Lower bounds from smaller clusters, for charges (+6, −3, −1, −2) of masses (10, 10, 2, 1)

Four point charges move in continuous three-dimensional space, with H = Σ pᵢ²/2mᵢ + Σᵢ<ⱼ qᵢqⱼ/rᵢⱼ and ħ = 1. Particles 1 to 4 have charges +6, −3, −1, −2 and masses 10, 10, 2, 1. E is the bottom of the spectrum, at zero total momentum. Labels such as 12 name groups of particles. Bound E by splitting H.

Bounds are rounded outwards (lower ones down, upper ones up). Gaps, and percentages of them, come from the printed numbers.

If H is split into pieces, E is at least the sum of their ground energies. An attraction −g/r with kinetic energy νk²/2, where the momentum k is conjugate to the separation, has the ground energy −g²/(2ν). An isolated pair has ν = 1/mᵢ + 1/mⱼ:
attracting pairs | g | ν | energy alone
12 | 18 | 0.2 | −810
13 | 6 | 0.6 | −30
14 | 12 | 1.1 | −65.45

Drop the repulsions (23, 24, 34) and divide each particle's kinetic energy equally among its attractions. Rounded down, the pairs get ν₁₂ = 2/15; ν₁₃ = 8/15; ν₁₄ = 31/30, so E ≥ −½[324/(2/15) + 36/(8/15) + 144/(31/30)] ≥ −1318.5. Better, particle 1 gives all to 12. Then ν₁₂ = 0.2; ν₁₃ = 0.5; ν₁₄ = 1, and E ≥ −½[324/0.2 + 36/0.5 + 144/1] = −918.0.

At zero total momentum p₁ can be eliminated, and any combination Σcₙpₙ with cⱼ − cᵢ = 1 (and c₁ = 0) is conjugate to the separation of i and j. A semidefinite program picks
k₁₂ = p₂ + 0.48p₃ + 0.461p₄, ν₁₂ = 0.1997
k₁₃ = 0.007p₂ + p₃ + 0.033p₄, ν₁₃ = 0.552
k₁₄ = 0.007p₂ + 0.036p₃ + p₄, ν₁₄ = 1.055
To three decimals, Σνk² is 0.2p₂² + 0.599p₃² + 1.098p₄² + 0.2p₂·p₃ + 0.199p₂·p₄ + 0.201p₃·p₄, and twice the kinetic energy is 0.2p₂² + 0.6p₃² + 1.1p₄² + 0.2p₂·p₃ + 0.2p₂·p₄ + 0.2p₃·p₄. Unrounded, the latter minus the former is positive semidefinite. So E ≥ −½[324/0.1997 + 36/0.552 + 144/1.055] ≥ −912.1.

A triple can also keep part of a repulsion. Each takes a positive part of the kinetic form, which fixes its three ν (rounded here, with their shares of the isolated values; the rest of each is spent in triples that lack that pair). Its energy is at least inf (hφ)/φ for its Hamiltonian h and any φ > 0 (Barta). Here log φ is a polynomial of 255 terms in compactified distances, and Bernstein expansions verify the infimum. With optimized shares:
123: potential −3.06/r₁₂ − 3.18/r₁₃ + 3/r₂₃, with ν₁₂ = 0.03400 (17%), ν₁₃ = 0.06563 (11%), ν₂₃ = 0.05654 (9.4%). Its pair 12 alone would have −137.7, and the triple is above −138.44.
124: potential −14.94/r₁₂ − 7.08/r₁₄ + 6/r₂₄, with ν₁₂ = 0.1660 (83%), ν₁₄ = 0.2621 (24%), ν₂₄ = 0.2605 (24%). Its pair 12 alone would have −672.3, and the triple is above −676.31.
134: potential −2.82/r₁₃ − 4.92/r₁₄ + 2/r₃₄, with ν₁₃ = 0.4975 (83%), ν₁₄ = 0.8315 (76%), ν₃₄ = 1.2078 (81%). Its pair 14 alone would have −14.56, and the triple is above −16.35.
So E ≥ −138.44 − 676.31 − 16.35 ≥ −831.1.

From above, 200 correlated Gaussians give E ≤ −829.3, in ball arithmetic. Relative to that energy:
pieces | E ≥ | gap | seconds
pairs, equal shares | −1318.5 | 59% | –
pairs, tuned shares | −918.0 | 11% | –
pairs, mixed momenta | −912.1 | 10% | 0.04
triples | −831.1 | 0.22% | 57
Thus −831.1 ≤ E ≤ −829.3, from the row for triples. Triples close 98% of the gap that pairs leave.

The rest is uncertified. The triples' own trial energies add up to −829.2, so all of their gap could come from bounding them, and not from the splitting. With the repulsions dropped, the best triples would give about −911. In the Gaussian state the repulsion is 11.7 (23), 31.9 (24) and 5.08 (34), or 59% of the pairs' gap of 82.8. Each triple's mean in that state exceeds its bound. The last column is the loss, relative to |E|, of the best splitting without that triple and its copies.
triple | mean | excess, over all copies | loss without it
123 | −138.02 | 0.42 | 2.7%
124 | −675.02 | 1.29 | 6.0%
134 | −16.27 | 0.08 | 0.73%

The relaxations' optimal ⟨1/r⟩, beside the Gaussian state's:
pairs | coupling | pairs' optimum | triples' optimum | Gaussians
12 | −18 | 90.1 | 90 | 90.0
13 | −6 | 10.9 | 3.8 | 3.90
14 | −12 | 11.4 | 5.4 | 5.34
23 | +3 | dropped | 3.8 | 3.89
24 | +6 | dropped | 5.3 | 5.31
34 | +2 | dropped | 2.5 | 2.54